Lowest level of a quantum-well structure with 100 meV barriers

In this cross-section the outer rectangles reach to infinity. The inner columns are 6, 5 and 8 nm wide, and the inner rows, from the top, 4 and 8 nm high.

  1    2    3    4    5
 [6]  [7]   8   [9]  10
 11  [12] [13] [14] [15]
 16   17   18  [19]  20

Brackets mark the well material, with V = 0 and effective mass m = 0.06. Elsewhere V = 100 meV and m = 0.067. Bound the lowest level E of −∇·c∇ + V in the plane, where c = (38.1/m) meV·nm², and its binding energy below the continuum of the quantum wells. Then bound the probabilities of some well-occupied rectangles.

Bounds, including those on the binding energy and probabilities, are rounded outwards (lower ones down, upper ones up). Gaps, binding energies and the probabilities' ranges come from the printed bounds.

In meV and nm, c = 635.0 in the well and 568.7 outside. Motion along any one column or row costs at least that line's one-dimensional lowest level ε.

line | well widths | ε ≥
column 1, 6, 11, 16 | 4 nm | 62.8
column 2, 7, 12, 17 | 12 nm | 20.5
column 3, 8, 13, 18 | 8 nm | 33.8
column 4, 9, 14, 19 | unbounded | 0
column 5, 10, 15, 20 | 8 nm | 33.8
row 1, 2, 3, 4, 5 | no well | 100
row 6, 7, 8, 9, 10 | unbounded and 8 nm | 0
row 11, 12, 13, 14, 15 | unbounded | 0
row 16, 17, 18, 19, 20 | 8 nm | 33.8

The outermost lines put the continuum's edge between 33.8493 and 33.8494. With ε as the potential along the other axis, and the smaller c throughout, the adiabatic bound is E ≥ 18.4 by columns and 15.6 by rows. Hard walls around an 8 nm strip give E ≤ 635.0×π²/64 ≤ 98.0, too high to show binding.

Hersch's method gives each shared border its own number p, and adds p∫ψ² over that border to the energy on one side and −p∫ψ² on the other, which changes nothing in total. Each rectangle then separates into intervals with these Robin coefficients at their ends (c∂ψ/∂n + pψ = 0), and E is at least the lowest rectangle's level. The table gives each interval's two coefficients and its ground state, with rounded constants and coordinates measured within the rectangle, and adds up the exact levels, each rounded down.

rectangle | x ends: ground state | y ends: ground state | level ≥
1 | (open, −72): exp(0.127x) | (−192, open): exp(−0.338y) | 100 − 9.2 − 64.9 = 25.9
2 | (72, 12): cos(0.144x − 0.72) | (−222, open): exp(−0.390y) | 100 + 11.8 − 86.7 = 25.1
3 | (−12, −92): cosh(0.215x − 0.098) | (−166, open): exp(−0.292y) | 100 − 26.4 − 48.5 = 25.1
4 | (92, 98): cos(0.184x − 0.72) | (−230, open): exp(−0.404y) | 100 + 19.2 − 93.1 = 26.1
5 | (−98, open): exp(−0.172x) | (−180, open): exp(−0.317y) | 100 − 16.9 − 57.0 = 26.1
6 | (open, −124): exp(0.195x) | (54, 192): cos(0.280y − 0.30) | −24.3 + 49.7 = 25.4
7 | (124, 30): cos(0.180x − 0.83) | (−82, 222): sin(0.0877(4−y) + 0.25) | 20.6 + 4.8 = 25.4
8 | (−30, −108): cosh(0.247x − 0.22) | (−152, 166): sinh(0.264(4−y) + 1.5) | 100 − 34.7 − 39.7 = 25.6
9 | (108, 92): cos(0.180x − 0.76) | (−84, 230): sin(0.0855(4−y) + 0.23) | 20.4 + 4.6 = 25.0
10 | (−92, open): exp(−0.162x) | (−184, 180): cosh(0.324(4−y) + 2.2) | 100 − 14.9 − 59.8 = 25.3
11 | (open, −202): exp(0.355x) | (120, −54): sinh(0.0651y + 0.32) | 100 − 71.8 − 2.5 = 25.7
12 | (202, −66): sin(0.0429x + 0.13) | (190, 82): sin(0.196y + 0.58) | 1.1 + 24.5 = 25.6
13 | (66, −44): sinh(0.0161x + 0.16) | (114, 152): cos(0.200y − 0.73) | −0.2 + 25.5 = 25.3
14 | (44, 52): cos(0.131x − 0.49) | (50, 84): cos(0.150y − 0.48) | 10.8 + 14.3 = 25.1
15 | (−52, open): exp(−0.0819x) | (140, 184): cos(0.216y − 0.80) | −4.3 + 29.5 = 25.2
16 | (open, −166): exp(0.292x) | (open, −120): exp(0.211y) | 100 − 48.5 − 25.4 = 26.1
17 | (166, −90): sinh(0.138x + 0.51) | (open, −190): exp(0.334y) | 100 − 10.9 − 63.5 = 25.6
18 | (90, −166): cosh(0.301x + 0.58) | (open, −114): exp(0.200y) | 100 − 51.6 − 22.9 = 25.5
19 | (166, 150): cos(0.215x − 0.88) | (open, −50): exp(0.0787y) | 29.2 − 4.0 = 25.2
20 | (−150, open): exp(−0.264x) | (open, −140): exp(0.246y) | 100 − 39.6 − 34.5 = 25.9

Hence E ≥ 25.0, set by rectangle 9. Subdividing tightens this. Each row below uses the optimal p on its grid for the lower bound, and Rayleigh–Ritz with piecewise biquadratic functions for the upper one. Those end in exponential tails.

parts per inner side | per open side | numbers p | lower | upper | gap/binding | time
1 | 1 | 31 | 25.34 | 27.65 | 30% | 7 ms
2 | 2 | 142 | 25.93 | 26.50 | 7.4% | 20 ms
4 | 4 | 604 | 26.109 | 26.180 | 0.92% | 50 ms
8 | 8 | 2488 | 26.148 | 26.164 | 0.21% | 0.2 s
16 | 17 | 10676 | 26.1597 | 26.1635 | 0.049% | 1.0 s

It binds by 7.6858 to 7.6897 meV (the table divides by the first), where the adiabatic bound allows 15.5 and the certificate 8.9.

Add a potential ±v where the ground state has probability P. As a trial state it gives E(±v) ≤ E ± vP, so with E ≤ 26.1635, Hersch's lower bounds on E(+v) and E(−v) confine P.

place | v | E(+v) ≥ | E(−v) ≥ | proved range of P | best trial state
14 | 1 | 26.4804 | 25.8110 | 31.6% to 35.3% | 33.5%
19 | 1 | 26.3288 | 25.9584 | 16.5% to 20.6% | 18.5%
15 | 1 | 26.3064 | 25.9810 | 14.2% to 18.3% | 16.2%
13 | 2 | 26.3676 | 25.9181 | 10.2% to 12.3% | 11.2%
the barrier | 5 | 26.6286 | 25.6452 | 9.3% to 10.4% | 9.8%